Quantum bond vibrations in a C₁₆H₁₀²⁻ skeleton with two four-membered rings, one five-membered ring and one six-membered ring

In a Su–Schrieffer–Heeger model without Coulomb terms, 18 π electrons in all, each of spin ½, move on 16 carbon atoms, bonded along 1–2–3–4–5–6–7–8–9–10–11–12–13–14–15–16–12, 2–5, 4–7, 6–11. The one-electron matrix h has −t on each of the 19 bonds, and each t is the coordinate of its own untruncated oscillator, with the potential (t − 1)²/κ and the quantum ω. In units of an unstrained bond's hopping, κ = 0.5 and ω = 0.2. Enclose the ground energy E, counted from the free oscillators' zero-point energy.

Bounds are rounded outwards (lower ones down, upper ones up), and both terms of a bond's energy are rounded so as to lower it. The tables' gaps come from the printed numbers.

At t = 1, det(x + h) = (x² + x − 1)(x¹⁴ − x¹³ − 17x¹² + 16x¹¹ + 105x¹⁰ − 91x⁹ − 297x⁸ + 232x⁷ + 397x⁶ − 273x⁵ − 230x⁴ + 135x³ + 40x² − 19x − 1). The occupied Hückel levels are −2.645, −2.178, −1.779, −1.282, −1.154, −0.618, −0.587, −0.448, 0.049, which before rounding give −21.283. A Lewis structure that doubles 1–2, 3–4, 5–6, 7–8, 9–10, 11–12, 13–14, at t = 1.5, gives E ≤ −7·2.5 = −17.5.

At any geometry the electrons' energy is at least −tr|X| + 2μ, with X = h − μ, and tr|X| ≤ tr(A + XA⁻¹X)/2 for every matrix A > 0. That is quadratic in the t's, so H lies above a set of softened harmonic oscillators. For μ = 0 and a diagonal A, each atom adds −A/2. A bond gains −ct², with c the mean of 1/A on its two atoms, and its ground energy is −c/(1 − κc) + (ω/2)(√(1 − κc) − 1).
A = 2.1, as in McClelland's bound, gives E ≥ −16·1.05 − 19(0.625 + 0.0128) = −28.9182. Better, take A = 1.4 on the one atom with one bond, 1.9 on the eight atoms with two bonds and 2.3 on the seven atoms with three bonds:
one bond of type 1–3: c = 185/322, 1 − κc = 459/644, energy −0.8062 − 0.0156
five bonds of type 2–2: c = 10/19, 1 − κc = 14/19, energy −0.7143 − 0.0142
six bonds of type 2–3: c = 210/437, 1 − κc = 332/437, energy −0.6326 − 0.0129
seven bonds of type 3–3: c = 10/23, 1 − κc = 18/23, energy −0.5556 − 0.0116
So E ≥ −(1·1.4 + 8·1.9 + 7·2.3)/2 − 1·0.8218 − 5·0.7285 − 6·0.6455 − 7·0.5672 = −28.6577.

From above, relaxing the bonds to t = 1 + κp, with p the bond order, moves the levels to −3.30, −2.80, −2.33, −1.66, −1.49, −0.84, −0.82, −0.66, 0.06, at an elastic cost of 3.203. From the unrounded levels, that determinant gives E ≤ −24.458, and mixing in states with one phonon and one electron–hole pair gives E ≤ −24.561 (30 ms). The unrounded levels' HOMO–LUMO gap goes from 0.431 to 0.702. The tables give upper minus lower bound relative to the upper bound's gain over Hückel, here 3.278. The choice A = |X|, with μ at the Fermi level, makes the inequality exact at one geometry. At the relaxed one its diagonal is 1.23, 2.05, 1.53, 1.86, 1.66, 1.95, 1.93, 1.73, 1.74, 1.71, 1.98, 2.05, 1.74, 1.79, 1.79, 1.74. The first two rows are worked above, and each later bound is a separate certificate with a full matrix A.
A | E ≥ | gap
a number | −28.9182 | 133%
by number of bonds | −28.6577 | 125%
|X| with every t ≈ 1.28 | no bound: the oscillators are unstable | undefined
|X| at the relaxed geometry | −24.951 | 12%
optimized (30 ms) | −24.914 | 11%

At the relaxed geometry the comparison potential touches the true one and is convex, so for classical nuclei that geometry is the global minimum (to 10⁻⁶ in energy). The optimized A leaves frequencies of 0.55 to 0.89 times ω. Against the determinant it loses 0.456, 5.8% of that in the potential's minimum and 94.2% in zero-point energy, while the phonon admixture gains 0.103. Uncertified:
bonds | Hückel p | relaxed t | mean t in the lower bound
1–2 | 0.80 | 1.42 | 1.40
2–3 | 0.37 | 1.15 | 1.17
2–5 | 0.43 | 1.21 | 1.20
3–4 | 0.75 | 1.41 | 1.37
4–5 | 0.31 | 1.13 | 1.14
4–7 | 0.39 | 1.17 | 1.18
5–6 | 0.50 | 1.26 | 1.26
6–7 | 0.48 | 1.24 | 1.23
6–11 | 0.54 | 1.27 | 1.26
7–8 | 0.63 | 1.32 | 1.32
8–9 | 0.65 | 1.32 | 1.32
9–10 | 0.64 | 1.32 | 1.32
10–11 | 0.63 | 1.32 | 1.31
11–12 | 0.38 | 1.18 | 1.18
12–13, 12–16 | 0.60 | 1.30 | 1.30
13–14, 15–16 | 0.66 | 1.33 | 1.33
14–15 | 0.64 | 1.32 | 1.31

one change | range of relaxed t | E ≥, relaxed A | E ≥, optimized A | E ≤ | gap
ω = 0.03 | as above | −24.533 | −24.532 | −24.475 | 1.8%
ω = 0.3 | as above | −25.197 | −25.124 | −24.604 | 16%
ω = 0.5 | as above | −25.688 | −25.521 | −24.678 | 25%
ω = 1 | as above | −26.917 | −26.431 | −24.823 | 45%
κ = 0.1 | 1.03 to 1.08 | −22.028 | −22.025 | −21.939 | 13%
κ = 0.2 | 1.06 to 1.16 | −22.765 | −22.756 | −22.595 | 12%
κ = 0.3 | 1.08 to 1.25 | −23.497 | −23.480 | −23.250 | 12%
κ = 1.2 | 1.25 to 2.06 | unstable | −29.873 | −29.169 | 8.9%
κ = 1.5 | 1.28 to 2.35 | unstable | −31.996 | −31.156 | 8.5%